Weighted Anderson clusters for a spin-(½, ½, 1, 1) Heisenberg branched chain with four sites and one pendant spin per cell

Each cell n ∈ ℤ has spins aₙ, bₙ, cₙ and dₙ of lengths ½, ½, 1 and 1 (ħ = 1), and

H = Σₙ [aₙ·bₙ − aₙ·cₙ − cₙ·aₙ₊₁ + bₙ·dₙ].

Bound the ground-state energy per cell, e, by sharing each coupling among its copies in a finite cluster, equally and then optimally.

Gaps and percentage ranges come from the printed, rounded bounds, and the ranges are rounded outwards (lower ends down, upper ends up).

If the translates of K add up to H, then e is at least K's lowest level. All bounds are verified and rounded outwards. On the consecutive sites a₁, b₁, c₁, d₁, a₂ (written a₁…a₂), equal shares give

K = a₁·b₁ − a₁·c₁ − c₁·a₂ + b₁·d₁.

For total spin 5/2, with a₁ + b₁, a₁ + b₁ + c₁ and a₁ + b₁ + c₁ + d₁ of lengths (0, 1, 2), (1, 1, 2), (1, 2, 2) or (1, 2, 3), the matrix is [[−5/4, 3√2/4, √6/4, 0], [3√2/4, 3/4, −√3/3, −√42/12], [√6/4, −√3/3, −11/12, √14/12], [0, −√42/12, √14/12, 11/12]]. The sectors of K begin at −1.379 for total spin ½ (6 multiplets), −1.993 for 3/2 (7), −2.204 for 5/2 (4) and −0.25 for 7/2 (1). The lowest is a root of 256λ⁴ + 128λ³ − 1024λ² − 8λ + 287. So e ≥ −2.204.

On a₁…d₂, equal shares give

K = (1/2) (a₁·b₁ + a₂·b₂ + b₁·d₁ + b₂·d₂) − (1/2) (a₁·c₁ + a₂·c₂) − c₁·a₂.

The lowest sectors of K begin at −1.799 for total spin 1 (72 multiplets), −2.001 for 2 (76), −2.110 for 3 (52) and −2.18731 for 4 (24). So e ≥ −2.1874.

The lowest multiplet has ⟨a₁·b₁⟩ = −0.33 and ⟨a₂·b₂⟩ = −0.26; ⟨a₁·c₁⟩ = 0.473 and ⟨a₂·c₂⟩ = 0.490; ⟨b₁·d₁⟩ = −0.903 and ⟨b₂·d₂⟩ = −0.936. To first order, moving part of a positive coupling to a copy with a higher mean, or of a negative coupling to a copy with a lower mean, raises the level, though the joint optimum need not follow this for every copy. Optimizing and rounding gives

K = 0.05 a₁·b₁ + 0.95 a₂·b₂ − 0.1 a₁·c₁ − 0.9 a₂·c₂ − c₁·a₂ + 0.05 b₁·d₁ + 0.95 b₂·d₂.

The lowest sectors of K begin at −2.124 for total spin 2, −2.172 for 3, −2.18183 for 4 and −2.085 for 5. So e ≥ −2.18183.

Matrix-product states of bond dimension χ give e ≤ −2.1772 (χ = 2) and −2.18082 (χ = 4 to 48). For 10 of the 21 clusters tried, picked by their results, the table has the lower bound with equal shares, that level's total spin, and the bound with optimized shares. A gap is the distance to −2.18082 as a fraction of |e| ≈ 2.18082.

cluster | spins | states | equal shares | total spin | gap | optimized | gap | time
a₁…a₂ | 5 | 72 | −2.204 | 5/2 | 1.1% | −2.204 | 1.1% | 0.02 s
a₁…b₂ | 6 | 144 | −2.300 | 2 | 5.5% | −2.204 | 1.1% | 0.04 s
b₁…c₂ | 6 | 216 | −2.437 | degenerate | 12% | −2.437 | 12% | 0.01 s
d₁…a₃ | 6 | 216 | −2.204 | degenerate | 1.1% | −2.204 | 1.1% | 0.01 s
c₁…d₂ | 6 | 324 | −2.1820 | degenerate | 0.054% | −2.1820 | 0.054% | 0.01 s
c₁…a₃ | 7 | 648 | −2.1901 | degenerate | 0.43% | −2.1820 | 0.054% | 0.04 s
a₁…d₂ | 8 | 1296 | −2.1874 | 4 | 0.30% | −2.18183 | 0.046% | 0.1 s
d₁…d₃ | 9 | 3888 | −2.1874 | degenerate | 0.30% | −2.18183 | 0.046% | 0.3 s
c₁…d₃ | 10 | 11664 | −2.18139 | degenerate | 0.026% | −2.18131 | 0.022% | 0.4 s
a₁…c₃ | 11 | 15552 | −2.244 | 5 | 2.9% | −2.18183 | 0.046% | 24 s

So −2.18131 ≤ e ≤ −2.18082. The lower bound comes from the row c₁…d₃, whose shares are listed below. The cluster b₁…c₂, which cuts a₁·b₁, a₁·c₁ on the left and c₂·a₃, b₂·d₂ on the right, leaves an optimized gap of 0.25618, which is 217 times the 0.00118 of c₁…d₂, which cuts a₁·c₁, b₁·d₁ on the left and c₂·a₃ on the right. On a₁…d₂ optimizing gains 0.00557. With the rest kept equal, reweighting aₙ·bₙ and bₙ·dₙ alone recovers 87% of the unrounded gain; aₙ·cₙ alone, 46% (separate gains need not add up).

On c₁…d₃, the rounded shares below, listed from left to right, prove e ≥ −2.18131. At the optimum, some state of the lowest level gives all copies of a term one mean. The means are uncertified.

term | copies' means at equal shares (averaged over several lowest states) | new shares | common mean at the optimum | trial state
aₙ·bₙ | −0.28, −0.28 | 0.5, 0.5 | −0.281 | −0.281
aₙ·cₙ | 0.49, 0.49 | −0.56, −0.44 | 0.486 | 0.486
cₙ·aₙ₊₁ | 0.49, 0.49 | −0.44, −0.56 | 0.486 | 0.486
bₙ·dₙ | −0.93, −0.93 | 0.5, 0.5 | −0.928 | −0.929

The classical energy is −1.75, so fluctuations deepen it by 24.6 to 24.7%. Linear spin-wave theory gives −2.1417, above [−2.18131, −2.18082].

With coupling J on aₙ·bₙ and bₙ·dₙ, the cluster a₁…d₂ has these rounded best shares. The upper bounds use χ ≤ 16.

J | equal-share bound | shares of aₙ·bₙ | aₙ·cₙ | bₙ·dₙ | e ≥ | e ≤
0.25 | −1.2893 | 0.05, 0.2 | −0.35, −0.65 | 0.05, 0.2 | −1.28805 | −1.28704
0.5 | −1.5853 | 0.05, 0.45 | −0.25, −0.75 | 0.05, 0.45 | −1.5824 | −1.5812
1.5 | −2.7968 | 0, 1.5 | 0, −1 | 0, 1.5 | −2.78993 | −2.78907
2 | −3.4103 | 0, 2 | 0, −1 | 0, 2 | −3.40285 | −3.40219